Casimir inequalities for the spin-(3/2, ½) Heisenberg ladder with second-neighbour leg bonds

Each cell n ∈ ℤ has spins aₙ and bₙ of lengths 3/2 and ½ (ħ = 1), and

H = Σₙ [4 (aₙ·aₙ₊₁ + bₙ·bₙ₊₁) + 6 aₙ·bₙ + aₙ·aₙ₊₂ + bₙ·bₙ₊₂].

Bound the ground-state energy per cell, e, in exact rationals by adding angular momenta.

Bounds and percentage ranges are rounded outwards (lower ends down, upper ends up). The gap and percentages come from the printed bounds.

Averaged over n, let x = ⟨aₙ·aₙ₊₁⟩, y = ⟨bₙ·bₙ₊₁⟩, z = ⟨aₙ·bₙ⟩, u = ⟨aₙ·aₙ₊₂⟩ and v = ⟨bₙ·bₙ₊₂⟩, so that e = 4x + 4y + 6z + u + v. A block here is two groups of spins, with one coupling inside each and one between them. The pairs in a group of total length A add up to [A(A + 1) − Σs(s + 1)]/2, and groups of lengths A ≥ B have a scalar product in [−B(A + 1), AB]. A block's lowest level, averaged over its images under the lattice's symmetries, is a linear inequality on the means, and a linear program combines these.

Single bonds give x ≥ −15/4, y ≥ −3/4, z ≥ −5/4, u ≥ −15/4 and v ≥ −3/4, so e ≥ −15 − 3 − 15/2 − 15/4 − 3/4 = −30.

Blocks of three spins:
- With a₁ + a₃ of length 0, 1, 2 or 3, 2 a₂·(a₁ + a₃) + a₁·a₃ is at least 0 − 15/4 = −15/4, −5 − 11/4 = −31/4, −9 − 3/4 = −39/4 or −12 + 9/4 = −39/4, so 4x + u ≥ −39/4 (the last optimum had −75/4).
- b₂·(b₁ + a₂) ≥ −½×(2 + 1), so y + z ≥ −3/2 (was −2).
- (b₁ + b₂ + b₃)² ≥ 3/4 (spin ½ or more) puts its three pairs' sum at or above (3/4 − 3×3/4)/2, so 2y + v ≥ −3/4 (was −9/4).
Then e = (4x + u) + 2(y + z) + (2y + v) + 4z ≥ −39/4 − 3 − 3/4 − 5 = −37/2 = −18.5. An optimal point is x = −9/4, y = −1/4, z = −5/4, u = −3/4, v = −1/4. Such blocks of four, five or six gain nothing in x, y, z, u and v alone.

Bring in the uncoupled p = ⟨aₙ·bₙ₊₁ + bₙ·aₙ₊₁⟩/2, which must cancel in the end:
- With a₁ + b₂ + a₃ of length ½, 3/2, 5/2 or 7/2, 7 a₂·(a₁ + b₂ + a₃) + 3 (a₁·b₂ + a₁·a₃ + b₂·a₃) is at least −35/4 − 45/4 = −20, −105/4 − 27/4 = −33, −147/4 + 3/4 = −36 or −189/4 + 45/4 = −36, so 14x + 7z + 3u + 6p ≥ −36.
- With b₁ + a₂ + b₃ of length ½, 3/2 or 5/2, 5 b₂·(b₁ + a₂ + b₃) + b₁·a₂ + b₁·b₃ + a₂·b₃ is at least −15/4 − 9/4 = −6, −25/4 − 3/4 = −7 or −35/4 + 7/4 = −7, so 10y + 5z + v + 2p ≥ −7.
- With a₁ + a₃ of length 0, 1, 2 or 3, −6 b₂·(a₁ + a₃) + a₁·a₃ is at least 0 − 15/4 = −15/4, −3 − 11/4 = −23/4, −6 − 3/4 = −27/4 or −9 + 9/4 = −27/4, so u − 12p ≥ −27/4.
- With b₁ + b₃ of length 0 or 1, −2 a₂·(b₁ + b₃) + 3 b₁·b₃ is at least 0 − 9/4 = −9/4 or −3 + 3/4 = −9/4, so 3v − 4p ≥ −9/4.
Then e = (2/7)(14x + 7z + 3u + 6p) + (2/5)(10y + 5z + v + 2p) + 2z + (1/7)(u − 12p) + (1/5)(3v − 4p) ≥ −72/7 − 14/5 − 5/2 − 27/28 − 9/20 = −17. An optimal point is x = −203/100, y = −17/100, z = −5/4, u = −63/100, v = −7/100, p = 51/100.

All two-group blocks of up to six among nine consecutive spins (ordered a₁, b₁, a₂, …), with 13 unknowns, stay at −17. The uncoupled p was picked with hindsight, by trying subsets of the means in this program's certificate.

From above, take products of blocks in which two groups at full length are coupled to their least total spin. The projection theorem gives the moments, and a bond between blocks has their product. Periods of 1, 2, 3 and 4 cells were searched.
- Single spins, repeated every two cells: point a₁, b₂ up and b₁, a₂ down. Then x = −9/4, y = −1/4, z = −3/4, u = 9/4 and v = 1/4, so e ≤ −12.
- Pairs, repeated every two cells: couple a₁ with b₁ to total spin 1, pointing up, so that ⟨a₁·b₁⟩ = −5/4, ⟨aᶻ₁⟩ = 5/4 and ⟨bᶻ₁⟩ = −1/4; likewise a₂ with b₂, pointing down. Then x = −25/16, y = −1/16, z = −5/4, u = 25/16 and v = 1/16, so e ≤ −99/8 = −12.375.
- Up to four spins, repeated every two cells: couple a₁ + b₂ (spin 2) with b₁ + a₂ (spin 2) to a singlet, so that, for example, ⟨a₁·a₂⟩ = −27/8, ⟨b₁·b₂⟩ = −3/8 and ⟨a₁·b₁⟩ = −9/8. Then x = (−27/8 + 0)/2 = −27/16, y = (−3/8 + 0)/2 = −3/16, z = −9/8, u = 0 and v = 0, so e ≤ −57/4 = −14.25.

Numerically, locally translation-invariant density matrices on 8 spins certify e ≥ −16.473 (2 s for the best cluster tried), and a matrix-product state of bond dimension 32 certifies e ≤ −16.401 (0.9 s). The gap between the rational bounds −17 and −57/4 is 2.75, about 17% of |e| ≈ 16.401. By the numerical bounds, the rational lower bound's own error is 19 to 22% of that gap.

The matrix-product state has x = −2.4836, y = −0.2524, z = −1.1356, u = 1.2463, v = 0.1101 and p = 0.6182 (uncertified). Its excess over −17 is the sum of each inequality's slack times its multiplier:

inequality | slack | multiplier | product
14x + 7z + 3u + 6p ≥ −36 | 0.7285 | 2/7 | 0.2081
10y + 5z + v + 2p ≥ −7 | 0.1445 | 2/5 | 0.0578
z ≥ −5/4 | 0.1144 | 2 | 0.2288
u − 12p ≥ −27/4 | 0.5779 | 1/7 | 0.0826
3v − 4p ≥ −9/4 | 0.1075 | 1/5 | 0.0215

These products, from the rounded means, add up to 0.5988.

With coupling J on the u and v bonds, e = 4x + 4y + 6z + Ju + Jv. Keep to coupled pairs. Other blocks then matter too, and give 2x + z ≥ −27/4, 2x + u ≥ −19/4, z + v ≥ −3/2, z + 2u ≥ −27/4, z + 2v ≥ −7/4, v ≥ −1/2 and u ≥ −3.

J | optimal x, y, z, u, v | e ≥
0 to 1 | −11/4, −1/4, −5/4, 5/4, −1/4 | −39/2 + J
1 to 2 | −5/2, −1/4, −5/4, 1/4, −1/4 | −37/2
2 to 8 | −1, −1/4, −5/4, −11/4, −1/4 | −25/2 − 3J
8 to 24 | −7/8, −1/8, −3/4, −3, −1/2 | −17/2 − (7/2)J